An expectation value from energy bounds for a quadratic-plus-quartic potential in three dimensions

(a) A particle in three dimensions has H = −∇² + V with V = 4r⁴ + r²/4 (ħ²/2m = 1). E₀ is its lowest energy. Enclose ⟨r²⟩₀, the average in the eigenstate of energy E₀.
(b) E₀ is its lowest energy with angular momentum ℓ = 2. The rest is as in (a).

Bounds are rounded outwards (lower ones down, upper ones up). Gaps and percentages come from the rounded numbers as printed.

(a) The ground state has no node, so work among radial states. Here ∇²ψ = ψ″ + 2ψ′/r, with weight r².

If H + λO ≥ e, then E₀ + λ⟨O⟩₀ ≥ e. With an upper bound on E₀, each sign of λ bounds ⟨O⟩₀ from one side. Here O = r². Take ψ = (1 + 7r²/8)φ with φ = e^(−15r²/8), so that ψ′/φ = −105r³/32 − 2r. Averaging over the normalized φ², ⟨rⁿ⁺²⟩/⟨rⁿ⟩ = 2(n + 3)/15, so ⟨r²⟩ = 2/5, ⟨r⁴⟩ = 4/15, ⟨r⁶⟩ = 56/225 and ⟨r⁸⟩ = 112/375. Then
  norm = ⟨49r⁴/64 + 7r²/4 + 1⟩ = 49/240 + 7/10 + 1 = 457/240
  kinetic = ⟨11025r⁶/1024 + 105r⁴/8 + 4r²⟩ = 343/128 + 7/2 + 8/5 = 4979/640
  potential = ⟨49r⁸/16 + 1841r⁶/256 + 71r⁴/16 + r²/4⟩ = 343/375 + 12887/7200 + 71/60 + 1/10 = 143563/36000
and E₀ ≤ (4979/640 + 143563/36000)/(457/240) < 6.180. That decimal is used below.

For real W(r), integrating ‖ψ′ + Wψ‖² by parts gives H = A†A + U, with A = d/dr + W and U = V + div W − W², where div W = W′ + 2W/r (it is enough to treat ψ that vanish near r = 0). As A†A ≥ 0, H ≥ inf U, and a number lies under U if the difference can be written with no negative term.

With λ = 2, V becomes 4r⁴ + 9r²/4. For W = r²/2 + 7r/3,
  div W = 2r + 7 and W² = r⁴/4 + 7r³/3 + 49r²/9
  U = 15r⁴/4 − 7r³/3 − 115r²/36 + 2r + 7
  U − 172/25 = 15r⁴/4 − 7r³/3 − 115r²/36 + 2r + 3/25 = (r − 4/5)²(15r²/4 + 11r/3 + 59/380) + (20/171)(r − 21/50)² ≥ 0
so H + 2O ≥ 172/25 = 6.88. Hence ⟨O⟩₀ ≥ (172/25 − 6.18)/2 = 7/20 = 0.35.

With λ = −2, V becomes 4r⁴ − 7r²/4. For W = 15r²/8 + 3/5,
  div W = 15r/2 + 6/(5r) and W² = 225r⁴/64 + 9r²/4 + 9/25
  U = 31r⁴/64 − 4r² + 15r/2 − 9/25 + 6/(5r)
  r(U − 237/50) = 31r⁵/64 − 4r³ + 15r²/2 − 51r/10 + 6/5 = (r − 2/3)²[(31/64)r(r − 1)² + (155/96)(r − 741/620)² + 6249/15872] + r³/48 + 7r²/540 ≥ 0
so H − 2O ≥ 237/50 = 4.74. Hence ⟨O⟩₀ ≤ (237/50 − 6.18)/(−2) = 18/25 = 0.72.

So 0.350 ≤ ⟨r²⟩₀ ≤ 0.720, a gap of 88% of the observable's standard deviation (0.420). Numerically (uncertified) ⟨r²⟩₀ ≈ 0.5609. On the same scale the lower bound misses it by 50%, and the upper by 38%.

(b) Writing ψ = r²Yf(r), with Y a spherical harmonic, makes f a radial function in 7 dimensions, with ∇²f = f″ + 6f′/r and weight r⁶.

Take f = (1 + 4r²/3)φ with φ = e^(−13r²/6), so that f′/φ = −52r³/9 − 5r/3. Averaging over the normalized φ², ⟨rⁿ⁺²⟩/⟨rⁿ⟩ = 3(n + 7)/26, so ⟨r²⟩ = 21/26, ⟨r⁴⟩ = 567/676, ⟨r⁶⟩ = 18711/17576 and ⟨r⁸⟩ = 56133/35152. Then
  norm = ⟨16r⁴/9 + 8r²/3 + 1⟩ = 252/169 + 28/13 + 1 = 785/169
  kinetic = ⟨2704r⁶/81 + 520r⁴/27 + 25r²/9⟩ = 462/13 + 210/13 + 175/78 = 4207/78
  potential = ⟨64r⁸/9 + 100r⁶/9 + 14r⁴/3 + r²/4⟩ = 24948/2197 + 51975/4394 + 1323/338 + 21/104 = 479829/17576
and E₀ ≤ (4207/78 + 479829/17576)/(785/169) < 17.490. That decimal is used below.

For real W(r), integrating ‖f′ + Wf‖² by parts gives H = A†A + U, with A = d/dr + W and U = V + div W − W², where div W = W′ + 6W/r (it is enough to treat f that vanish near r = 0).

With λ = 2, V becomes 4r⁴ + 9r²/4. For W = 3r²/5 + 14r/5,
  div W = 24r/5 + 98/5 and W² = 9r⁴/25 + 84r³/25 + 196r²/25
  U = 91r⁴/25 − 84r³/25 − 559r²/100 + 24r/5 + 98/5
  U − 227/12 = r(r − 9/8)²(91r/25 + 483/100) + (1073/1600)(r − 1)² + 181r/6400 + 61/4800 ≥ 0
so H + 2O ≥ 227/12 > 18.916. Hence ⟨O⟩₀ ≥ (227/12 − 17.49)/2 = 107/150 > 0.713.

With λ = −2, V becomes 4r⁴ − 7r²/4. For W = 41r²/25 + 37r/50 + 23/50,
  div W = 328r/25 + 259/50 + 69/(25r) and W² = 1681r⁴/625 + 1517r³/625 + 5141r²/2500 + 851r/1250 + 529/2500
  U = 819r⁴/625 − 1517r³/625 − 2379r²/625 + 15549r/1250 + 12421/2500 + 69/(25r)
  r(U − 761/50) = 819r⁵/625 − 1517r⁴/625 − 2379r³/625 + 15549r²/1250 − 25629r/2500 + 69/25 = (r − 3/4)²[(819/625)r(r − 4/3)² + (3791/1250)(r − 5/4)² + 33r/2000 + 11293/300800] + (20667/300800)(r − 343/332)² ≥ 0
so H − 2O ≥ 761/50 = 15.22. Hence ⟨O⟩₀ ≤ (761/50 − 17.49)/(−2) = 227/200 = 1.135.

So 0.713 ≤ ⟨r²⟩₀ ≤ 1.135, a gap of 81% of the observable's standard deviation (0.521). Numerically (uncertified) ⟨r²⟩₀ ≈ 1.0682. On the same scale the lower bound misses it by 68%, and the upper by 13%.